A ground-state mean from energy bounds: the Ising model in a tilted field on a triangle

Each site has a spin ½ with Pauli matrices X, Y, Z, and a string is a product of these. Enclose ⟨O⟩ in any ground state, for
  (a) H = −Z₁Z₂ − Z₁Z₃ − 4Z₂Z₃ − X₁ − 2X₂ − 2X₃ − Z₁ − Z₂ − Z₃
    O = Z₁ + Z₂ + Z₃
  (b) H = −Z₁Z₂ − Z₁Z₃ − Z₂Z₃ − 2X₁ − 2X₂ − 2X₃ − 2Z₁ − 2Z₂ − 2Z₃
    O = Z₁ + Z₂ + Z₃
  (c) H = −Z₁Z₂ − Z₁Z₃ − Z₂Z₃ − X₁ − X₂ − X₃ − 2Z₁ − 2Z₂ − 2Z₃
    O = Z₁ + Z₂ + Z₃

Bounds are rounded outwards (lower ones down, upper ones up). Percentages come from the rounded numbers as printed.

(a) For an upper bound, take these blocks side by side (unnormalized, with Z = 1 on ↑):
  6|↑⟩ + |↓⟩ on site 1, with ⟨X₁⟩ = 12/37, ⟨Z₁⟩ = 35/37
  6|↑⟩ + |↓⟩ on site 2, with ⟨X₂⟩ = 12/37, ⟨Z₂⟩ = 35/37
  6|↑⟩ + |↓⟩ on site 3, with ⟨X₃⟩ = 12/37, ⟨Z₃⟩ = 35/37
A term's mean is the product of its parts' means in the blocks. This gives ⟨H⟩ = −(35/37)·(35/37) − (35/37)·(35/37) − 4·(35/37)·(35/37) − 12/37 − 2·(12/37) − 2·(12/37) − 35/37 − 35/37 − 35/37 ≤ −9.8283.

If K = H + λO has ⟨K⟩ ≥ L in every state, then in a ground state λ⟨O⟩ is at least L minus the trial energy.

For λ = 1, K = −Z₁Z₂ − Z₁Z₃ − 4Z₂Z₃ − X₁ − 2X₂ − 2X₃. On any set of mutually anticommuting strings P, Σ⟨P⟩² ≤ 1, because the operator Σ⟨P⟩P has the mean Σ⟨P⟩² and squares to that same number. These inequalities can be added with weights. The weighted sets
  3 × {Z₁Z₂, X₁}
  1 × {Z₁Z₃, X₁}
  2 × {Z₁Z₃, X₃}
  7 × {Z₂Z₃, X₂}
  5 × {Z₂Z₃, X₃}
add up to 3⟨Z₁Z₂⟩² + 3⟨Z₁Z₃⟩² + 12⟨Z₂Z₃⟩² + 4⟨X₁⟩² + 7⟨X₂⟩² + 7⟨X₃⟩² ≤ 18. By Cauchy–Schwarz, with each squared coupling divided by its coefficient in that sum,
  ⟨K⟩² ≤ 18·(1/3 + 1/3 + 16/12 + 1/4 + 4/7 + 4/7) = 855/14,
so ⟨O⟩ ≥ (−√(855/14) + 9.8283) ≥ 2.013.

For λ = −4, K = −Z₁Z₂ − Z₁Z₃ − 4Z₂Z₃ − X₁ − 2X₂ − 2X₃ − 5Z₁ − 5Z₂ − 5Z₃. The weighted sets
  5 × {X₁, Z₁}
  5 × {X₂, Z₂}
  1 × {Z₁Z₂, X₂}
  5 × {X₃, Z₃}
  1 × {Z₁Z₃, X₃}
  2 × {Z₂Z₃, X₂}
  2 × {Z₂Z₃, X₃}
add up to ⟨Z₁Z₂⟩² + ⟨Z₁Z₃⟩² + 4⟨Z₂Z₃⟩² + 5⟨X₁⟩² + 8⟨X₂⟩² + 8⟨X₃⟩² + 5⟨Z₁⟩² + 5⟨Z₂⟩² + 5⟨Z₃⟩² ≤ 21. By Cauchy–Schwarz,
  ⟨K⟩² ≤ 21·(1 + 1 + 16/4 + 1/5 + 4/8 + 4/8 + 25/5 + 25/5 + 25/5) = 2331/5,
so ⟨O⟩ ≤ (√(2331/5) − 9.8283)/4 ≤ 2.941.

Hence 2.013 ≤ ⟨O⟩ ≤ 2.941, which is 15% of [−3, 3]. Numerically (uncertified) ⟨O⟩ ≈ 2.800.

(b) For an upper bound, take these blocks side by side:
  4|↑⟩ + |↓⟩ on site 1, with ⟨X₁⟩ = 8/17, ⟨Z₁⟩ = 15/17
  4|↑⟩ + |↓⟩ on site 2, with ⟨X₂⟩ = 8/17, ⟨Z₂⟩ = 15/17
  4|↑⟩ + |↓⟩ on site 3, with ⟨X₃⟩ = 8/17, ⟨Z₃⟩ = 15/17
This gives ⟨H⟩ = −(15/17)·(15/17) − (15/17)·(15/17) − (15/17)·(15/17) − 2·(8/17) − 2·(8/17) − 2·(8/17) − 2·(15/17) − 2·(15/17) − 2·(15/17) = −3021/289 ≤ −10.4532.

For λ = 3/2, K = −Z₁Z₂ − Z₁Z₃ − Z₂Z₃ − 2X₁ − 2X₂ − 2X₃ − (1/2)Z₁ − (1/2)Z₂ − (1/2)Z₃. The weighted sets
  1 × {X₁, Z₁}
  1 × {X₂, Z₂}
  2 × {Z₁Z₂, X₁}
  1 × {X₃, Z₃}
  2 × {Z₁Z₃, X₃}
  2 × {Z₂Z₃, X₂}
add up to 2⟨Z₁Z₂⟩² + 2⟨Z₁Z₃⟩² + 2⟨Z₂Z₃⟩² + 3⟨X₁⟩² + 3⟨X₂⟩² + 3⟨X₃⟩² + ⟨Z₁⟩² + ⟨Z₂⟩² + ⟨Z₃⟩² ≤ 9. By Cauchy–Schwarz,
  ⟨K⟩² ≤ 9·(1/2 + 1/2 + 1/2 + 4/3 + 4/3 + 4/3 + (1/4)/1 + (1/4)/1 + (1/4)/1) = 225/4,
so ⟨O⟩ ≥ (−√(225/4) + 10.4532)/(3/2) ≥ 1.968.

For λ = −3, K = −Z₁Z₂ − Z₁Z₃ − Z₂Z₃ − 2X₁ − 2X₂ − 2X₃ − 5Z₁ − 5Z₂ − 5Z₃. The weighted sets
  5 × {X₁, Z₁}
  5 × {X₂, Z₂}
  1 × {Z₁Z₂, X₁}
  5 × {X₃, Z₃}
  1 × {Z₁Z₃, X₃}
  1 × {Z₂Z₃, X₂}
add up to ⟨Z₁Z₂⟩² + ⟨Z₁Z₃⟩² + ⟨Z₂Z₃⟩² + 6⟨X₁⟩² + 6⟨X₂⟩² + 6⟨X₃⟩² + 5⟨Z₁⟩² + 5⟨Z₂⟩² + 5⟨Z₃⟩² ≤ 18. By Cauchy–Schwarz,
  ⟨K⟩² ≤ 18·(1 + 1 + 1 + 4/6 + 4/6 + 4/6 + 25/5 + 25/5 + 25/5) = 360,
so ⟨O⟩ ≤ (√360 − 10.4532)/3 ≤ 2.841.

Hence 1.968 ≤ ⟨O⟩ ≤ 2.841, which is 15% of [−3, 3]. Numerically ⟨O⟩ ≈ 2.635.

(c) For an upper bound, take these blocks side by side:
  7|↑↑⟩ + |↑↓⟩ + |↓↑⟩ on sites 1 and 3, with ⟨X₁⟩ = ⟨X₃⟩ = 14/51, ⟨Z₁⟩ = ⟨Z₃⟩ = 49/51, ⟨Z₁Z₃⟩ = 47/51
  7|↑⟩ + |↓⟩ on site 2, with ⟨X₂⟩ = 7/25, ⟨Z₂⟩ = 24/25
This gives ⟨H⟩ = −(49/51)·(24/25) − 47/51 − (24/25)·(49/51) − 14/51 − 7/25 − 14/51 − 2·(49/51) − 2·(24/25) − 2·(49/51) ≤ −9.3584.

For λ = 1, K = −Z₁Z₂ − Z₁Z₃ − Z₂Z₃ − X₁ − X₂ − X₃ − Z₁ − Z₂ − Z₃. The weighted sets
  1 × {X₁, Z₁}
  1 × {X₂, Z₂}
  1 × {Z₁Z₂, X₁}
  1 × {X₃, Z₃}
  1 × {Z₁Z₃, X₃}
  1 × {Z₂Z₃, X₂}
add up to ⟨Z₁Z₂⟩² + ⟨Z₁Z₃⟩² + ⟨Z₂Z₃⟩² + 2⟨X₁⟩² + 2⟨X₂⟩² + 2⟨X₃⟩² + ⟨Z₁⟩² + ⟨Z₂⟩² + ⟨Z₃⟩² ≤ 6. By Cauchy–Schwarz,
  ⟨K⟩² ≤ 6·(1 + 1 + 1 + 1/2 + 1/2 + 1/2 + 1 + 1 + 1) = 45,
so ⟨O⟩ ≥ (−√45 + 9.3584) ≥ 2.650.

For λ = −3, K = −Z₁Z₂ − Z₁Z₃ − Z₂Z₃ − X₁ − X₂ − X₃ − 5Z₁ − 5Z₂ − 5Z₃. The weighted sets
  5 × {X₁, Z₁}
  5 × {X₂, Z₂}
  1 × {Z₁Z₂, X₁}
  5 × {X₃, Z₃}
  1 × {Z₁Z₃, X₃}
  1 × {Z₂Z₃, X₂}
add up to ⟨Z₁Z₂⟩² + ⟨Z₁Z₃⟩² + ⟨Z₂Z₃⟩² + 6⟨X₁⟩² + 6⟨X₂⟩² + 6⟨X₃⟩² + 5⟨Z₁⟩² + 5⟨Z₂⟩² + 5⟨Z₃⟩² ≤ 18. By Cauchy–Schwarz,
  ⟨K⟩² ≤ 18·(1 + 1 + 1 + 1/6 + 1/6 + 1/6 + 25/5 + 25/5 + 25/5) = 333,
so ⟨O⟩ ≤ (√333 − 9.3584)/3 ≤ 2.964.

Hence 2.650 ≤ ⟨O⟩ ≤ 2.964, which is 5.2% of [−3, 3]. Numerically ⟨O⟩ ≈ 2.907.